Cutting a C₂₄H₁₈ dianion with four hexagons into fragments: lower bounds in the Hubbard model

The neutral parent is C₂₄H₁₈, with the SMILES C=Cc1cc2cc3ccccc3cc2cc1C=Cc1ccccc1. Its 24 carbons, numbered in that order, have one π orbital each, and the 27 bonds are 1–2–…–24, 3–16, 5–14, 7–12 and 19–24. The Hamiltonian is H = −t Σ hᵢⱼ + U Σ nᵢ↑nᵢ↓, where hᵢⱼ = Σσ (c†ᵢσ cⱼσ + h.c.) hops along a bond. Here t = 1 and U = 4, so energies are in units of t.

We bound E₀, the lowest energy of this finite lattice model with 26 π electrons, using interacting pieces of at most six atoms.

Bounds are rounded outwards (lower ones down, upper ones up). Gaps and percentages come from the printed numbers.

From above, the best determinant found, which breaks spin symmetry with |n↑ − n↓| up to 0.86, gives −6.093 and a matrix-product state of bond dimension 300 gives E₀ ≤ −9.591, with a hopping energy of −26.4. For a lower bound, put xᵢ = nᵢ − 1 and qᵢ = xᵢ²/2. Since Σxᵢ = 2, the on-site terms equal 4Σqᵢ + 4, and any multiple μ(Σxᵢ − 2) can be subtracted. If H is cut into pieces, E₀ is at least the sum of their lowest eigenvalues, each taken over all electron numbers N and spins S (Anderson's bound).

Start with the bonds. Each term is shared equally among those of the 27 pieces that contain it. Here μ = 2.4, which leaves a constant of 8.8. Like pieces share a row.

piece | how many | N, S | energy ≥
−h₁₂ + 4q₁ + 2q₂ − 2.4x₁ − 1.2x₂ | 1 | 3, 1/2 | −1.305
−h₂₃ + 2q₂ + (4/3)q₃ − 1.2x₂ − 0.8x₃ | 15 | 2, 0 | −1.350
−h₃,₁₆ + (4/3)(q₃ + q₁₆) − 0.8(x₃ + x₁₆) | 3 | 2, 0 | −1.442
−h₈₉ + 2(q₈ + q₉) − 1.2(x₈ + x₉) | 8 | 2, 0 | −1.237

So E₀ ≥ 8.8 − 1.305 − 15×1.350 − 3×1.442 − 8×1.237 = −26.977. The pieces' ground states disagree: ⟨q₂⟩ is 0.158 in {2, 3} but 0.225 in {1, 2} (the symmetry-averaged trial state has 0.105). Moving a little of a term to the piece where it contributes the higher energy raises the sum.

The next table tunes the shares, then adds a free-electron piece that spans the whole graph (its minimum is −Σ|one-electron levels|), and then lets overlapping pieces trade terms Sᵢ·Sⱼ, xᵢxⱼ and longer hops that cancel in the sum. Each entry has its own tuned μ. A piece that lies inside a larger one is dropped. A linking piece is a bond that those rings miss, with its neighbours if that makes at most six.

pieces | how many | atoms in each | equal | tuned | free piece | trades | gap/hopping energy | seconds
bonds | 27 | 2 | −26.90 | −26.60 | −19.26 | −19.26 | 37% | 5.7
stars (an atom and its neighbours) | 23 | 3–4 | −15.10 | −13.37 | −13.37 | −13.18 | 14% | 8.9
connected triples | 37 | 3 | −17.17 | −15.95 | −15.32 | −14.60 | 19% | 16
hexagons with linking pieces | 8 | 4–6 | −13.20 | −12.25 | −12.23 | −11.87 | 8.6% | 27
connected sets of four | 57 | 4 | −16.40 | −12.83 | −12.83 | −12.40 | 11% | 140
bonds with all their neighbours | 26 | 4–6 | −14.69 | −12.23 | −12.23 | −11.74 | 8.1% | 72

For the bonds with all their neighbours, the three steps remove 48%, 0% and 10% of the equal shares' gap.

Here is a whole certificate on the hexagons with linking pieces, with the shares from the column “tuned” rounded. Here μ = 1.2, which leaves a constant of 6.4. A piece's slack is its mean in the trial state less its bound.

piece | copies | N, S | energy ≥ | slack
−(h₁₂ + h₂₃) − 0.3(h₃₄ + h₃,₁₆) + 4(q₁ + q₂) + 2.5q₃ + 0.5q₄ + 0.3q₁₆ − 1.2(x₁ + x₂) − 0.7x₃ − 0.1x₄ | 1 | 5, 1/2 | −1.722 | 0.219
−0.7(h₃₄ + h₅,₁₄) − 0.3h₃,₁₆ − (h₄₅ + h₁₄,₁₅) − 0.6h₁₅,₁₆ + 1.3q₃ + 3.5q₄ + 2.3(q₅ + q₁₄) + 3.6q₁₅ + 1.1q₁₆ − 0.5x₃ − 1.1(x₄ + x₁₅) − 0.6x₅ − 0.7x₁₄ − 0.4x₁₆ | 1 | 7, 1/2 | −3.158 | 0.685
−0.4(h₃,₁₆ + h₁₅,₁₆) − 0.8h₁₆,₁₇ − 0.3h₁₇,₁₈ + 0.2q₃ + 0.4(q₁₅ + q₁₈) + 2.3q₁₆ + 2.1q₁₇ − 0.1x₁₅ − 0.7x₁₆ − 0.6x₁₇ − 0.2x₁₈ | 1 | 5, 1/2 | −1.403 | 0.220
−(h₅₆ + h₆₇ + h₁₂,₁₃ + h₁₃,₁₄) − 0.3h₅,₁₄ − 0.4h₇,₁₂ + 1.7(q₅ + q₁₄) + 4(q₆ + q₁₃) + 1.9(q₇ + q₁₂) − 0.6x₅ − 1.2(x₆ + x₁₃) − 0.4(x₇ + x₁₂) − 0.5x₁₄ | 1 | 7, 1/2 | −3.561 | 0.861
−(h₇₈ + h₈₉ + h₉,₁₀ + h₁₀,₁₁ + h₁₁,₁₂) − 0.6h₇,₁₂ + 2.1(q₇ + q₁₂) + 4(q₈ + q₉ + q₁₀ + q₁₁) − 0.8(x₇ + x₁₂) − 1.2(x₈ + x₉ + x₁₀ + x₁₁) | 1 | 6, 0 | −3.763 | 0.366
−0.2(h₁₆,₁₇ + h₁₈,₁₉) − 0.4h₁₇,₁₈ + 0.3(q₁₆ + q₁₉) + 1.4(q₁₇ + q₁₈) − 0.1(x₁₆ + x₁₉) − 0.4(x₁₇ + x₁₈) | 1 | 4, 0 | −0.551 | 0.104
−0.3h₁₇,₁₈ − 0.8h₁₈,₁₉ − 0.4(h₁₉,₂₀ + h₁₉,₂₄) + 0.5q₁₇ + 2.2q₁₈ + 2.3q₁₉ + 0.4(q₂₀ + q₂₄) − 0.2x₁₇ − 0.6(x₁₈ + x₁₉) − 0.1(x₂₀ + x₂₄) | 1 | 6, 0 | −1.336 | 0.209
−0.6(h₁₉,₂₀ + h₁₉,₂₄) − (h₂₀,₂₁ + h₂₁,₂₂ + h₂₂,₂₃ + h₂₃,₂₄) + 1.4q₁₉ + 3.6(q₂₀ + q₂₄) + 4(q₂₁ + q₂₂ + q₂₃) − 0.5x₁₉ − 1.1(x₂₀ + x₂₄) − 1.2(x₂₁ + x₂₂ + x₂₃) | 1 | 6, 0 | −3.257 | 0.094

So E₀ ≥ 6.4 − 1.722 − 3.158 − 1.403 − 3.561 − 3.763 − 0.551 − 1.336 − 3.257 = −12.351. The slacks add up to 2.758, which is this certificate's gap up to rounding, and 31% of that lies in the piece on {5, 6, 7, 12, 13, 14}. The best entry in the table of all the cuts gives −11.74 ≤ E₀ ≤ −9.591.